A donor in a prolate valley and a magnetic field

The masses along x, y and z are 1, 1 and 20. In effective atomic units H = ½(p_x + A_x)² + ½(p_y + A_y)² + 0.025p_z² − 1/r, with A = 0.1(−y, x, 0) for a field B = 0.2. Enclose E, the lowest level with L_z = m = −1 and odd parity under z → −z, in the 3D continuum.

Bounds are rounded outwards (lower ones down, upper ones up). Gaps and percentages come from the printed numbers.

Without the attraction the spectrum starts at E₀ = 0.1, the lowest Landau level.

Lowering every inverse mass to 0.05 and dropping the harmonic term leaves a Coulomb level with n = 3, so E ≥ −1/(2·0.05·3²) − 0.1 ≥ −1.2112. The kinetic energy contains 0.025(p_x² + p_y² + p_z²) and 0.475(p_x² + p_y²). Each can take part of the charge, as a Coulomb problem in 3 and 2 dimensions with n ≥ 3 and 3/2. Shares in the ratio 0.45 : 2.1375 give E ≥ −1/5.175 − 0.1 ≥ −0.2933. From above, the trial function r² e^(−λr) with nℓ = 3d has ⟨H⟩ = (83/280)λ² − (1/3)λ − 0.1 + 0.04/λ², and λ = 0.81 gives E ≤ −0.1145.

To prove E ≥ ε, show that H − ε has no negative eigenvalue. For a share t of the kinetic energy, write H − ε = [t(p² + λ²)/2 − 1/r] + W. The bracket is diagonal in the Sturmians, which are Coulomb functions with the common exponent λ and ⟨1/r⟩ = 1. Its entries are tλn − 1, with n = radial nodes + ℓ + 1, so only the first few are negative. W is a sum of squares ‖Xψ‖². Projecting each Xψ on a few Sturmians can only lower it, and leaves a finite matrix (Bazley–Fox).

Take t = 0.05, λ = 4.6 and ε = −0.4391, so that W = 0.475|p_x − ip_y − 0.1i(x − iy)|² + 0.00025(x² + y²) + 0.0001 in this sector, where |X|² means X†X. Drop the last term, which is positive. Let c₁ to c₈ be ψ's coefficients on (nℓ) = 3d, 4d, 5d, 5g, 6d, 6g, 7d, 7g. The bracket is nonnegative on all others, and on these it gives
  −0.31c₁² − 0.08c₂² + 0.15c₃² + 0.15c₄² + 0.38c₅² + 0.38c₆² + 0.61c₇² + 0.61c₈².
Projected on n ≤ 5, the term in |p_x − ip_y − 0.1i(x − iy)|² adds
  3.519(c₁ + 0.3520c₂ − 0.2218c₃ + 0.5527c₄ − 0.1154c₅ + 0.1767c₆ + 0.001569c₇ − 0.001939c₈)²
  + 3.287(c₂ + 0.04040c₃ − 0.01526c₄ − 0.3592c₅ + 0.5504c₆ + 0.004777c₇ − 0.005904c₈)².
The term in x² + y² adds
  6.164e-5(c₁ − 1.225c₂ + 0.6547c₃ − 0.6682c₄ − 0.1336c₅ + 0.2113c₆)²
  + 9.246e-5(c₂ − 1.604c₃ + (5√21/63)c₄ + 0.9820c₅ − 0.7476c₆ − 0.2182c₇ + 0.2697c₈)²
  + 4.007e-5(c₃ − 1.460c₅ + 0.5653c₇)²
  + 4.637e-5(c₄ − 0.8514c₆ + 0.2282c₈)²
  + 9.335e-6(c₅ − 0.6667c₇)²
  + 2.988e-5(c₆ − 0.4264c₈)².
The sum has the diagonal 3.21, 3.64, 0.329, 1.23, 0.851, 1.49, 0.610, 0.610. Eliminating c₈ down to c₁ gives the pivots 0.610, 0.610, 1.49, 0.501, 1.15, 0.174, 0.621, 0.051. With no negative pivots, E ≥ −0.4391.

Now every square is projected on n ≤ N + 1 and ℓ ≤ max ℓ + 1. The upper bound is Rayleigh–Ritz's on n ≤ N, with its own λ, and both are checked in interval arithmetic.
N | max ℓ | functions | λ | t | lower | upper | gap/binding | seconds, given λ
3 | 2 | 1 | 5 | 0.049 | −0.55 | −0.114 | 1.6 | 0.1
4 | 3 | 2 | 4.5 | 0.049 | −0.43 | −0.117 | 1.2 | 0.1
5 | 4 | 4 | 3.5 | 0.05 | −0.266 | −0.145 | 0.46 | 0.06
7 | 6 | 9 | 3 | 0.049 | −0.186 | −0.1581 | 0.10 | 0.06
9 | 8 | 16 | 2.5 | 0.049 | −0.1697 | −0.1625 | 0.027 | 0.07
12 | 11 | 30 | 2.5 | 0.049 | −0.16611 | −0.16489 | 0.0046 | 0.06
16 | 15 | 56 | 3 | 0.049 | −0.165783 | −0.165681 | 3.8e-4 | 0.07
22 | 19 | 108 | 3 | 0.049 | −0.1657618 | −0.1657545 | 2.7e-5 | 0.09
30 | 23 | 198 | 3 | 0.049 | −0.16576050 | −0.16575994 | 2.1e-6 | 0.1
42 | 29 | 378 | 4 | 0.032 | −0.165760398 | −0.165760385 | 4.9e-8 | 0.3
The binding energy obeys 0.265760385 ≤ E₀ − E ≤ 0.265760398, and relative gaps use its lower end. The earlier lower bounds fall short of the best upper one by 393% (heaviest mass), 48% (split charge) and 103% (the worked projection).

At N = 22 and ε = −0.1657618, W = 0.4755|p_x − ip_y − 0.1i(x − iy)|² + 0.000245(x² + y²) + 0.0005p_z² + 0.0354618. Without the term in |p_x − ip_y − 0.1i(x − iy)|², the bound is −1.04; without x² + y², the bound is −0.1685; without p_z², the bound is −0.16649.

Keeping only the lowest angular momenta, at N = 22 and the same λ, with t searched afresh:
max ℓ | its weight in ψ at N = 42 (uncertified) | lower | upper
2 | 0.6169 | −2.4 | −0.11
4 | 0.2725 | −0.34 | −0.146
6 | 0.0820 | −0.178 | −0.1582
8 | 0.0216 | −0.1676 | −0.1631
10 | 0.0053 | −0.16616 | −0.16490

The best Ritz function's moments (uncertified), with the first trial's in brackets, are ⟨1/r⟩ ≈ 0.350 (0.270), ⟨x² + y²⟩ ≈ 10.9 (12.2), ⟨z²⟩ ≈ 1.63 (9.14), ⟨p_x² + p_y²⟩ ≈ 0.387 (0.375) and ⟨p_z²⟩ ≈ 1.43 (0.281).

Other levels, bounded the same way:
sector | level | lower | upper | level − E ≥ | ≤
m = 0, even in z | 1 | −1.04724 | −1.04720 | −0.88148 | −0.88143
m = 0, odd in z | 1 | −0.50350 | −0.50349 | −0.33774 | −0.33772
m = −1, even in z | 1 | −0.23059 | −0.23058 | −0.06483 | −0.06481

The sector's lowest level of H + gp_z² is concave in g, and its slope is the mean ⟨p_z²⟩. So the chords between lower bounds at ±g and E ≤ −0.165760385 enclose that mean.
g | lower at g | lower at −g | mean ≥ | ≤
0.007 | −0.156697970 | −0.177092060 | 1.29 | 1.62
0.0008 | −0.164630013 | −0.166919533 | 1.412 | 1.449
0.00008 | −0.165646092 | −0.165874992 | 1.4286 | 1.4326